Density-matrix bounds for fulminic acid (HCNO) as the C–N bond stretches, (8e, 8o)

The model geometry is linear, with these bond lengths in Å: C–N 1.16; N–O 1.19; C–H 1.07. From there C–N is set to r = 1, 1.16, 1.4, 1.7, 2, 2.3 and 2.9 Å, the pieces moving rigidly. At each point H is the Coulomb Hamiltonian of 8 electrons in the 8 natural orbitals of a ¹A₁ CASSCF/cc-pVDZ solution, with 7 inner orbitals (5 a₁, 1 b₁, 1 b₂) kept full. This finite model is defined by its integrals in double precision, and its lower bounds say nothing about the continuum.

Orbitals at 1.16 Å (C2v labels; main atomic weights):
1 (a₁): σ(C–N, N–O); N 2s 46%, O 2p 36%
2 (a₁): σ(C–N, N–O); N 2p 50%, C 2p 20%, O 2p 18%
3 (b₁), 4 (b₂): π(C–N); C 2p 50%, N 2p 48%
5 (b₁), 6 (b₂): π*(C–N, N–O); C 2p 47%, N 2p 40%
7 (a₁): σ*(C–N, N–O); N 2s 44%, C 2s 21%, O 2p 18%
8 (a₁): σ*(C–N, N–O); N 2p 38%, O 2p 23%, C 2s 17%

E(r) is H's lowest singlet eigenvalue, in millihartree (mEh) from −167.640 hartree. The correlation energy will mean its depth below the restricted Hartree–Fock solution of H that is reached from Φ, the closed-shell determinant of these orbitals with most weight in that state. How do the lower bounds hold up along this path, and do MP2 or coupled cluster fall below them?

Energy bounds are rounded outwards (lower ones down, upper ones up), and MP2, CCSD and CCSD(T) energies towards E. The bounds' gaps, and the percentages that follow, come from the printed numbers.

⟨H⟩ is linear in the one- and two-electron density matrices (the moments), so its minimum under conditions that every state obeys is a lower bound, here certified in interval arithmetic. The minimizing moments are called the optimum. With annihilators a, occupations n = a†a and their total N, ⟨B†B⟩ ≥ 0 for any linear combination B of monomials aa (D), a†a† (Q) or a†a (G). For aaa (T1) or a†aa (T2), the three-electron terms cancel in ⟨B†B + BB†⟩ ≥ 0. The moments are spin-invariant, and obey the sum rules ⟨X(N − 8)⟩ = ⟨XS_z⟩ = 0 for X = 1 or a†a.

Full CI gives the trial state Ψ (¹A₁), which is numerically exact, so the gaps below are the lower bounds' own slack.
r | natural occupations | weight of Φ | correlation energy | E ≤
1 Å | 1.99 1.98 1.96 1.96 0.04 0.04 0.02 0.01 | 0.95 | 120 | −58.333
1.16 Å | 1.98 1.98 1.94 1.94 0.05 0.05 0.02 0.01 | 0.93 | 144 | −144.195
1.4 Å | 1.98 1.96 1.89 1.89 0.11 0.11 0.04 0.01 | 0.87 | 185 | −66.19
1.7 Å | 1.98 1.92 1.75 1.75 0.24 0.24 0.11 0.01 | 0.73 | 241 | 85.82
2 Å | 1.99 1.97 1.86 1.45 0.56 0.14 0.02 0.02 | 0.66 | 179 | 145.475
2.3 Å | 1.99 1.98 1.92 1.26 0.74 0.08 0.02 0.02 | 0.59 | 207 | 102.895
2.9 Å | 1.99 1.98 1.93 1.09 0.91 0.07 0.02 0.02 | 0.51 | 249 | 77.411

Lower bounds, with each gap as a share of the correlation energy:
r | DQ | DQG | DQG+T1 | DQG+T1+T2
1 Å | −667 (507%) | −70.08 (9.8%) | −61.82 (2.9%) | −58.754 (0.35%)
1.16 Å | −869 (503%) | −159.03 (10%) | −149.51 (3.7%) | −144.997 (0.56%)
1.4 Å | −1041 (527%) | −86.5 (11%) | −75.77 (5.2%) | −68.24 (1.1%)
1.7 Å | −1366 (602%) | 57.7 (12%) | 69.49 (6.8%) | 81.02 (2.0%)
2 Å | −1306 (811%) | 128.11 (9.7%) | 139.62 (3.3%) | 144.493 (0.55%)
2.3 Å | −1422 (737%) | 92.02 (5.3%) | 100.15 (1.3%) | 102.643 (0.12%)
2.9 Å | −1631 (686%) | 68.68 (3.5%) | 75.887 (0.61%) | 77.358 (0.021%)
mean seconds | 0.1 | 0.2 | 0.4 | 2.6

Next is the DQG optimum, uncertified. An eigenvalue is the least value of a condition's mean square over B with coefficients of norm 1 (– if above −10⁻⁵).
r | DQG gap | largest difference from Ψ's occupations | T1 eigenvalue | T2 eigenvalue | gap closed by T1
1 Å | 11.747 | 0.0045 | −0.0046 | −0.0064 | 70%
1.16 Å | 14.835 | 0.0074 | −0.0066 | −0.0086 | 64%
1.4 Å | 20.31 | 0.017 | −0.010 | −0.013 | 53%
1.7 Å | 28.12 | 0.024 | −0.025 | −0.032 | 42%
2 Å | 17.365 | 0.070 | −0.028 | −0.039 | 66%
2.3 Å | 10.875 | 0.020 | −0.019 | −0.030 | 75%
2.9 Å | 8.731 | 0.013 | −0.018 | −0.028 | 83%

At 1.16 Å, Ψ has the leading weights |22220000⟩ 0.930, |22111100⟩ 0.017, |22022000⟩ 0.013 (digits are occupations of that point's natural orbitals, in order). The DQG optimum violates T1, for example on orbitals 2 [σ(C–N, N–O)] and 7, 8 [σ*(C–N, N–O)]. For B = a₈↑a₇↑a₂↑ (braces are anticommutators), {B†, B} = n₂↑n₇↑n₈↑ + (1−n₂↑)(1−n₇↑)(1−n₈↑) = 1 − n₂↑ − n₇↑ − n₈↑ + n₂↑n₇↑ + n₂↑n₈↑ + n₇↑n₈↑ has the mean 0.0006 in Ψ, but −0.0017 in that optimum. Alone, this inequality gives E ≥ −158.72, closing 2.1% of the gap.

That optimum also violates T2, for example on orbitals 2 [σ(C–N, N–O)], 3 [π(C–N)], 5 [π*(C–N, N–O)] and 7, 8 [σ*(C–N, N–O)]. Take B₁ = a†₅↓a₈↑a₇↑ and B₂ = a†₃↓a₈↑a₂↑.
rounded mean of | Ψ | DQG
{B₁†, B₁} = (1−n₅↓)n₇↑n₈↑ + n₅↓(1−n₇↑)(1−n₈↑) = n₅↓ − n₅↓n₇↑ − n₅↓n₈↑ + n₇↑n₈↑ | 0.0237 | 0.0251
{B₂†, B₂} = n₂↑(1−n₃↓)n₈↑ + (1−n₂↑)n₃↓(1−n₈↑) | 0.0034 | 0.0005
{B₁†, B₂} = [n₈↑ + (1−n₈↑)]a†₃↓a†₇↑a₅↓a₂↑ = a†₃↓a†₇↑a₅↓a₂↑ | 0.0053 | 0.0070
In the last column the cross term's size exceeds the Cauchy–Schwarz limit √(0.0251×0.0005) = 0.0035. For B = B₁ − 3B₂, ⟨B†B + BB†⟩ = 0.0251 + 9×0.0005 − 6×0.0070 = −0.0124, against 0.0225 in Ψ. Alone, this 2×2 block gives E ≥ −158.99, closing 0.3% of the gap.

At 1.7 Å, where the DQG gap is largest in mEh, Ψ has the leading weights |22220000⟩ 0.731, |22022000⟩ 0.058, |22200200⟩ 0.058. The DQG optimum violates T1, for example on orbitals 3 [π(C–N)], 5 [π*(C–N, N–O)] and 7 [σ*(C–N)]. Take B₁ = a₇↓a₇↑a₅↑ and B₂ = a₅↑a₃↓a₃↑.
rounded mean of | Ψ | DQG
{B₁†, B₁} = n₅↑n₇↑n₇↓ + (1−n₅↑)(1−n₇↑)(1−n₇↓) = 1 − n₅↑ − n₇↑ − n₇↓ + n₅↑n₇↑ + n₅↑n₇↓ + n₇↑n₇↓ | 0.825 | 0.823
{B₂†, B₂} = n₃↑n₃↓n₅↑ + (1−n₃↑)(1−n₃↓)(1−n₅↑) | 0.007 | −0.001
{B₁†, B₂} = [n₅↑ + (1−n₅↑)]a†₇↑a†₇↓a₃↓a₃↑ = a†₇↑a†₇↓a₃↓a₃↑ | −0.072 | −0.091
The last column's −0.001 for B₂ is already impossible, and the cross term makes it worse. For B = B₁ + 6B₂, ⟨B†B + BB†⟩ = 0.823 − 36×0.001 − 12×0.091 = −0.305, against 0.213 in Ψ. Alone, this 2×2 block gains next to nothing.

That optimum also violates T2, for example on orbitals 3, 4 [π(C–N)] and 5, 6 [π*(C–N, N–O)]. Take B₁ = a†₃↓a₄↓a₄↑ and B₂ = a†₅↓a₆↑a₄↓.
rounded mean of | Ψ | DQG
{B₁†, B₁} = (1−n₃↓)n₄↑n₄↓ + n₃↓(1−n₄↑)(1−n₄↓) = n₃↓ − n₃↓n₄↑ − n₃↓n₄↓ + n₄↑n₄↓ | 0.1463 | 0.1501
{B₂†, B₂} = n₄↓(1−n₅↓)n₆↑ + (1−n₄↓)n₅↓(1−n₆↑) | 0.0111 | 0.0053
{B₁†, B₂} = −[n₄↓ + (1−n₄↓)]a†₄↑a†₅↓a₆↑a₃↓ = −a†₄↑a†₅↓a₆↑a₃↓ | 0.0119 | 0.0371
In the last column the cross term's size exceeds the Cauchy–Schwarz limit √(0.1501×0.0053) = 0.0282. For B = B₁ − 3B₂, ⟨B†B + BB†⟩ = 0.1501 + 9×0.0053 − 6×0.0371 = −0.0248, against 0.1748 in Ψ. Alone, this 2×2 block gains next to nothing.

At 2.9 Å, Ψ has the leading weights |22220000⟩ 0.515, |22202000⟩ 0.434, |22020200⟩ 0.018. The DQG optimum violates T1, for example on orbitals 3 [σ on C], 4 [mixed π], 5 [π*(C–N, N–O)] and 6 [C 2pπ]. Take B₁ = a₆↑a₅↑a₃↓ and B₂ = a₆↑a₄↓a₃↑.
rounded mean of | Ψ | DQG
{B₁†, B₁} = n₃↓n₅↑n₆↑ + (1−n₃↓)(1−n₅↑)(1−n₆↑) = 1 − n₃↓ − n₅↑ − n₆↑ + n₃↓n₅↑ + n₃↓n₆↑ + n₅↑n₆↑ | 0.000 | 0.001
{B₂†, B₂} = n₃↑n₄↓n₆↑ + (1−n₃↑)(1−n₄↓)(1−n₆↑) | 0.000 | 0.000
{B₁†, B₂} = [n₆↑ + (1−n₆↑)]a†₃↓a†₅↑a₄↓a₃↑ = a†₃↓a†₅↑a₄↓a₃↑ | 0.000 | −0.012
In the last column B₂ has a mean square of about zero, which by Cauchy–Schwarz leaves no room for such a cross term. For B = B₁ + B₂, ⟨B†B + BB†⟩ = 0.001 + 0.000 − 2×0.012 = −0.023, against 0.000 in Ψ. Alone, this 2×2 block, the better of two tried, gives E ≥ 70.20, closing 17% of the gap.

MP2, CCSD (iterated from the CISD amplitudes) and CCSD(T) are floating-point values for the same H, on the restricted Hartree–Fock solution that Φ relaxes to. A value below a lower bound is marked with the first rung that shows it. A ? means that the printed bounds do not decide. Unmarked values lie above E.
r | HOMO–LUMO gap (hartree) | MP2 | CCSD | CCSD(T)
1 Å | 1.10 | −47.7 | −57.55 | −57.74
1.16 Å | 0.87 | −134.6 | −142.63 | −142.95
1.4 Å | 0.61 | −62.6 | −62.0 | −62.8
1.7 Å | 0.44 | 175.2 | 96.1 | 76.5 < DQG+T1+T2
2 Å | 0.31 | 234.1 | 146.05 | 144.74 ?
2.3 Å | 0.25 | 199.5 | 102.913 | 102.43 < DQG+T1+T2
2.9 Å | 0.18 | 169.0 | 77.375 ? | 77.15 < DQG+T1+T2
CCSD(T) is below this H's exact energy at 1.7 Å, 2.3 Å and 2.9 Å, at 1.7 Å by at least 81.02 − 76.5 = 4.52 mEh (1.9% of the correlation energy).

One point's lower bound and another's upper bound enclose E(2.9 Å) − E(1.16 Å), which the trial energies put at 221.606.
conditions | at least | at most | width over that
DQG | 68.68 − (−144.195) = 212.875 | 77.411 − (−159.03) = 236.441 | 11%
DQG+T1 | 75.887 − (−144.195) = 220.082 | 77.411 − (−149.51) = 226.921 | 3.1%
DQG+T1+T2 | 77.358 − (−144.195) = 221.553 | 77.411 − (−144.997) = 222.408 | 0.39%
DQG proves that 1.16 Å is the lowest of these points in this orbital space, whereas DQ cannot rule out 1 Å, 1.4 Å, 1.7 Å, 2 Å, 2.3 Å or 2.9 Å.